A particle in a wavy disc with the harmonics 2, 5 and 6

A hard wall follows (ρ cos t, ρ sin t), with ρ = 1 + 0.1 cos 2t + 0.05 cos 5t + 0.02 cos 6t. Bound the lowest eigenvalue λ of the continuum −∇² inside.

Bounds, including those on the sums u and v, are rounded outwards (lower ones down, upper ones up). Percentages come from the printed bounds.

The area is 1.00645π, so Faber–Krahn gives λ ≥ 5.746. In polar coordinates, these two sums solve −∇²ψ = k²ψ exactly, for k = 2.4 and 2.48:

u = J₀(2.4r) − 0.01 J₁(2.4r) cos θ + 0.3 J₂(2.4r) cos 2θ − 0.07 J₃(2.4r) cos 3θ − 0.29 J₄(2.4r) cos 4θ + 4.1 J₅(2.4r) cos 5θ + 6.8 J₆(2.4r) cos 6θ − 29 J₇(2.4r) cos 7θ
v = J₀(2.48r) + 0.29 J₂(2.48r) cos 2θ − 0.14 J₃(2.48r) cos 3θ − 0.2 J₄(2.48r) cos 4θ + 3.8 J₅(2.48r) cos 5θ + 5.3 J₆(2.48r) cos 6θ − 24 J₇(2.48r) cos 7θ

Along the part of the wall that symmetry doesn't repeat, with each term rounded to three decimals and left out if that gives zero:

t | r | u on the wall | v on the wall
0° | 1.170 | −0.188 − 0.004 + 0.143 − 0.019 − 0.031 + 0.133 + 0.054 − 0.048 = 0.040 | −0.225 + 0.140 − 0.041 − 0.024 + 0.142 + 0.051 − 0.049 = −0.006
15° | 1.100 | −0.115 − 0.004 + 0.120 − 0.012 − 0.013 + 0.026 + 0.008 = 0.010 | −0.154 + 0.119 − 0.026 − 0.010 + 0.028 + 0.009 = −0.034
30° | 0.987 | 0.019 − 0.005 + 0.064 + 0.009 − 0.054 − 0.021 + 0.014 = 0.026 | −0.022 + 0.064 + 0.007 − 0.058 − 0.020 + 0.014 = −0.015
45° | 0.965 | 0.047 − 0.004 + 0.009 + 0.016 − 0.040 − 0.010 = 0.018 | 0.007 + 0.019 + 0.013 − 0.043 − 0.010 = −0.014
60° | 0.995 | 0.009 − 0.003 − 0.064 + 0.014 + 0.009 + 0.033 + 0.022 − 0.008 = 0.012 | −0.032 − 0.064 + 0.029 + 0.007 + 0.035 + 0.021 − 0.009 = −0.013
75° | 0.962 | 0.051 − 0.001 − 0.108 + 0.009 − 0.008 + 0.054 + 0.013 = 0.010 | 0.010 − 0.108 + 0.019 − 0.006 + 0.058 + 0.013 = −0.014
90° | 0.880 | 0.160 − 0.113 − 0.012 − 0.011 = 0.024 | 0.120 − 0.114 − 0.009 − 0.010 = −0.013
105° | 0.865 | 0.180 + 0.001 − 0.096 − 0.007 − 0.006 − 0.033 − 0.006 = 0.033 | 0.141 − 0.096 − 0.015 − 0.004 − 0.036 − 0.007 = −0.017
120° | 0.945 | 0.073 + 0.003 − 0.061 − 0.012 + 0.008 − 0.026 + 0.017 + 0.006 = 0.008 | 0.032 − 0.061 − 0.026 + 0.006 − 0.028 + 0.016 + 0.006 = −0.055
135° | 1.035 | −0.041 + 0.004 − 0.011 + 0.021 + 0.055 + 0.015 = 0.043 | −0.081 − 0.023 + 0.016 + 0.059 + 0.016 = −0.013
150° | 1.073 | −0.085 + 0.004 + 0.068 + 0.012 + 0.079 − 0.034 − 0.024 = 0.020 | −0.125 + 0.068 + 0.009 + 0.085 − 0.032 − 0.024 = −0.019
165° | 1.074 | −0.086 + 0.005 + 0.119 + 0.011 − 0.012 − 0.024 − 0.007 = 0.006 | −0.126 + 0.117 + 0.024 − 0.009 − 0.025 − 0.007 = −0.026
180° | 1.070 | −0.082 + 0.005 + 0.137 + 0.016 − 0.023 − 0.090 + 0.033 + 0.027 = 0.023 | −0.122 + 0.135 + 0.034 − 0.018 − 0.096 + 0.031 + 0.028 = −0.008

A fine grid with a bound on the second derivative proves u ≥ 0.0032 and v ≤ −0.0048 on the whole wall. As v(0) = 1, a nodal domain of v lies inside, so λ ≤ 2.48² = 6.1504. If u were negative somewhere inside, that nodal domain would have the level 2.4², and so by Faber–Krahn an area of at least 1.004π. For r ≤ 0.1, |Jₘ(x)| ≤ (x/2)ᵐ/m! gives u ≥ J₀(0.24) − 0.004 > 0. The remaining area 0.99645π is too small. So u is positive, and by Barta λ ≥ 2.4² = 5.76. Linear programs for the coefficients, which must leave a margin for the gaps in the grid, give:

highest order | lower | upper | gap/upper | time
0 | 4.22 | 7.87 | 46% | 0.1 s
1 | 4.59 | 7.58 | 39% | 0.2 s
2 | 5.27 | 6.57 | 20% | 0.2 s
4 | 5.29 | 6.49 | 18% | 0.4 s
7 | 5.81 | 6.09 | 4.6% | 0.5 s
11 | 5.89 | 6.01 | 2.0% | 0.7 s
17 | 5.933 | 5.971 | 0.64% | 1.5 s

The best lower bound, 5.933, beats Faber–Krahn by 3.3%.